Spin conditions in density-matrix bounds: FeCl, (5e, 5o)

The bond length is set to 2.10 Å. H is the Coulomb Hamiltonian of 5 electrons in the 5 natural orbitals of a CASSCF/cc-pVDZ solution, averaged equally over ⁴A₁ and ⁶A₁, with 19 inner orbitals (11 a₁, 4 b₁, 4 b₂) kept full. This finite model is defined by its integrals in double precision, and its lower bounds say nothing about the continuum.

Orbitals (C2v labels; main atomic weights):
1 (a₁): σ on Fe; Fe 3d 48%, Fe 4s 46%
2 (a₂): Fe 3dδ
3 (b₁), 4 (b₂): Fe 3dπ
5 (a₁): σ on Fe; Fe 3d 47%, Fe 4s 37%

The determinant Φ with occupations |21110⟩ and unpaired spins up lies at −1721.8684 hartree. E is H's lowest quartet eigenvalue, in millihartree (mEh) from there, and −E will be called the correlation energy. How much does each way of imposing the spin tighten the lower bound, and can the bounds order the quartet and the sextet of this H?

Energy bounds are rounded outwards (lower ones down, upper ones up). The gaps and percentages that follow come from the printed numbers, and are rounded up where marked ≤.

⟨H⟩ is linear in the one- and two-electron density matrices (the moments), so its minimum under conditions that every state obeys is a lower bound, here certified in interval arithmetic. The minimizing moments are called the optimum. With annihilators a, occupations n = a†a and their total N, ⟨B†B⟩ ≥ 0 for any linear combination B of monomials aa (D), a†a† (Q) or a†a (G). For aaa (T1) or a†aa (T2), the three-electron terms cancel in ⟨B†B + BB†⟩ ≥ 0. T2′ is ⟨B†B + CC†⟩ ≥ 0, where C is of type a†aa and B adds single annihilators to it.

Full CI (6 ⁴A₁ functions) gives a state Ψ with the leading weights |21110⟩ 0.417, |11111⟩ 0.355, |01112⟩ 0.227 and occupations 1.190, 1.000, 1.000, 1.000, 0.810. With such a weight, Φ may lie well above the Hartree–Fock determinant, which would make relative gaps look smaller. Ψ proves E ≤ −127.314 and is numerically exact, so a lower bound's gap to that is its own slack. The lowest doublet (²A₁, led by |11111⟩ 0.820, |21110⟩ 0.116) is at most −19.2 and the lowest sextet (⁶A₁, led by |11111⟩ 1.00) is at most −155.087.

With only ⟨X(N − 5)⟩ = 0, for X = 1 or a†a, every spin is admitted, so the sextet caps the bound at −155.087. ⟨X(S_z − 3/2)⟩ = 0 admits every S ≥ 3/2, so the sextet caps that bound at −155.087. ⟨S²⟩ = 15/4 on spin-averaged moments admits mixtures, such as 5/8 doublet and 3/8 sextet (5/8×3/4 + 3/8×35/4 = 15/4). Those trial states give 5/8×(−19.2) + 3/8×(−155.087) ≈ −70.2, which is above E, so this mixture does no harm. One can also fix ⟨S²⟩ together with any S_z of the quartet. In the top component, S_z = 3/2, which is Ψ's and has 4 ↑ and 1 ↓ electrons, ⟨S₋S₊⟩ = 15/4 − 3/2×5/2 = 0, so ⟨XS₊⟩ = 0 as well.

Lower bounds on E, with gaps over the correlation energy:
imposed | moments | DQG | DQG+T1 | DQG+T1+T2′ | seconds | ⟨S²⟩ at DQG
no spin | 64 | −155.1 (22%) | −155.1 (22%) | −155.1 (22%) | 0.08/0.1/0.2 | 8.75
S², averaged | 64 | −128.352 (0.82%) | −127.315 (≤ 0.00079%) | −127.315 (≤ 0.00079%) | 0.1/0.2/0.4 | 3.75
S_z = 3/2 alone | 141 | −155.1 (22%) | −155.1 (22%) | −155.1 (22%) | 0.08/0.1/0.4 | 8.75
S², S_z = 1/2 | 141 | −127.842 (0.41%) | −127.315 (≤ 0.00079%) | −127.315 (≤ 0.00079%) | 0.2/0.3/0.8 | 3.75
S², S_z = 3/2, S₊ | 141 | −127.315 (≤ 0.00079%) | −127.315 (≤ 0.00079%) | −127.315 (≤ 0.00079%) | 0.1/0.2/0.5 | 3.75

The top component closes 99.9% of the averaged DQG gap. In a true quartet, the projection theorem gives that component's n↑, n↓ = n/2 ± 2/5 ⟨s·S⟩ for an orbital with occupation n and spin s. At the DQG optima (uncertified):
orbital | n↑, n↓ in Ψ | top component | averaged n | averaged ⟨s·S⟩ | implied n↑, n↓
1 | 0.666, 0.524 | 0.666, 0.524 | 1.214 | 0.120 | 0.655, 0.559
2 | 0.948, 0.052 | 0.948, 0.052 | 1.000 | 0.858 | 0.843, 0.157
3 | 0.955, 0.045 | 0.955, 0.045 | 1.000 | 1.329 | 1.032, −0.032
4 | 0.955, 0.045 | 0.955, 0.045 | 1.000 | 1.329 | 1.032, −0.032
5 | 0.476, 0.334 | 0.476, 0.334 | 0.786 | 0.114 | 0.439, 0.347
No quartet has n₃↑ = 1.032, n₃↓ = −0.032, n₄↑ = 1.032 or n₄↓ = −0.032.

With S_z = 3/2 alone, the DQG optimum breaks ⟨XS₊⟩ = 0 for X = a†₅↓a₅↑.
term of XS₊ | Ψ | that optimum
a†₁↑a†₅↓a₅↑a₁↓ | 0.106 | 0.200
a†₂↑a†₅↓a₅↑a₂↓ | −0.074 | 0.200
a†₃↑a†₅↓a₅↑a₃↓ | −0.069 | 0.200
a†₄↑a†₅↓a₅↑a₄↓ | −0.069 | 0.200
n₅↓ − n₅↑n₅↓ | 0.106 | 0.200
sum | 0.000 | 1.000

With averaged moments, the DQG optimum violates T1, for example on orbitals 1 [σ on Fe], 2 [Fe 3dδ] and 5 [σ on Fe]. For B = a₅↑a₂↑a₁↑ (braces are anticommutators), {B†, B} = n₁↑n₂↑n₅↑ + (1−n₁↑)(1−n₂↑)(1−n₅↑) = 1 − n₁↑ − n₂↑ − n₅↑ + n₁↑n₂↑ + n₁↑n₅↑ + n₂↑n₅↑ has the mean 0.075 in the averaged Ψ, but −0.053 in that optimum.

With averaged moments, the DQG optimum violates T2, for example on orbitals 1 [σ on Fe], 2 [Fe 3dδ] and 5 [σ on Fe]. Take B₁ = a†₅↓a₂↑a₁↑ and B₂ = a†₅↓a₅↑a₂↑.
rounded mean of | averaged Ψ | DQG
{B₁†, B₁} = n₁↑n₂↑(1−n₅↓) + (1−n₁↑)(1−n₂↑)n₅↓ = n₅↓ + n₁↑n₂↑ − n₁↑n₅↓ − n₂↑n₅↓ | 0.398 | 0.330
{B₂†, B₂} = n₂↑n₅↑(1−n₅↓) + (1−n₂↑)(1−n₅↑)n₅↓ | 0.134 | −0.015
{B₁†, B₂} = −[n₂↑(1−n₅↓) − (1−n₂↑)n₅↓]a†₁↑a₅↑ = −(n₂↑ − n₅↓)a†₁↑a₅↑ | 0.104 | 0.146
The last column's −0.015 for B₂ is already impossible, and the cross term makes it worse. For B = B₁ − 2B₂, ⟨B†B + BB†⟩ = 0.330 − 4×0.015 − 4×0.146 = −0.314, against 0.518 in the averaged Ψ.

The sextet is bounded with averaged moments and ⟨S²⟩ = 35/4. With the top component's bounds and the two trial energies, that encloses its height above the quartet.
conditions | sextet ≥ | at least | at most
DQG | −155.088 | −155.088 − (−127.314) = −27.774 | −155.087 − (−127.315) = −27.772
DQG+T1 | −155.088 | −155.088 − (−127.314) = −27.774 | −155.087 − (−127.315) = −27.772
DQG+T1+T2′ | −155.088 | −155.088 − (−127.314) = −27.774 | −155.087 − (−127.315) = −27.772
DQG proves that the sextet is the lower of the two in these orbitals, and the last rung pins the splitting to a width of 0.002, or 0.0072% of the trial energies' difference.